Onsager's bound for 60 ions in an anisotropic harmonic trap

60 classical point ions move in three dimensions: 40 of kind A (charge q = 1) and 20 of kind B (charge q = 13). A pair at distance r has the energy qq′/r, and the trap gives each particle q(x² + 2y² + 16z²)/2. Enclose the lowest energy E₀.

Bounds are rounded outwards (lower ones down, upper ones up), and the balanced spring constants down. Gaps come from the printed bounds.

Onsager's idea is to smear each charge over a ball of radius a. By Newton's theorem that can only lower the repulsions, and it adds the self-energy 3q²/(5a). The result is a charged fluid, whose energy is convex in its density, so it can't lie below the fluid's equilibrium.

The fluid. A uniform ellipsoid with charge Q = 300 cancels the trap if its semi-axes have the product 3Q/19 = 900/19 and its depolarizing factors are 1/19, 2/19 and 16/19. The semi-axes X, Y, Z = 9.57713, 5.91743, 0.83584 balance spring constants of 0.99999, 1.99999, 15.99988, just below the true ones, which keeps the bound valid. Its energy is 0.9Q² R_F(X², Y², Z²) = 81000 × 0.192146 ≈ 15564, with Carlson's elliptic integral.

Smearing also raises a particle's trap energy by (19/10)qa². The two costs are least at a³ = (3/19)q, when the ball has the fluid's density, and then total 0.9q²/a. The table uses the unrounded a.
kind | a | cost each | cost in all
A | 0.5405 | 1.66515 | 67
B | 1.2709 | 119.68109 | 2394
Subtracting 2461 gives E₀ ≥ 13103.

The best of 300 numerical descents gives 13103 ≤ E₀ ≤ 13247. Smearing adds 86.32 to each of its second moments Σqx², which the table compares with the fluid's.
axis | fluid's edge | farthest particle | fluid's moment | crystal's | smeared crystal's
x | 9.58 | 8.74 | 5503 | 5149 | 5235
y | 5.92 | 5.24 | 2101 | 1841 | 1927
z | 0.84 | 0.00 | 41.92 | 0 | 86.32

Overlapping balls account for under 0.1% of the gap (uncertified, from unrounded values): 28 AA pairs within 1.08, the closest at 0.81 (under 0.1%); 3 AB pairs within 1.81, the closest at 1.66 (under 0.1%) and 21 BB pairs within 2.54, the closest at 2.39 (under 0.1%). The rest is the smeared crystal's energy above the fluid's. Relative to the correlation energy, 2317, by which the crystal undercuts the 15564 of the fluid, the gap is 6.2%. Other shapes, each at its best size, do no better:
smearing | lower bound | gap
hollow spheres | 12980 | 12%
Gaussian clouds | 13020 | 9.8%
balls of one radius, 1.216 | 13033 | 9.2%

By the virial theorem the trap holds a third of E₀, so in any ground state its energy is between 4367 and 4416.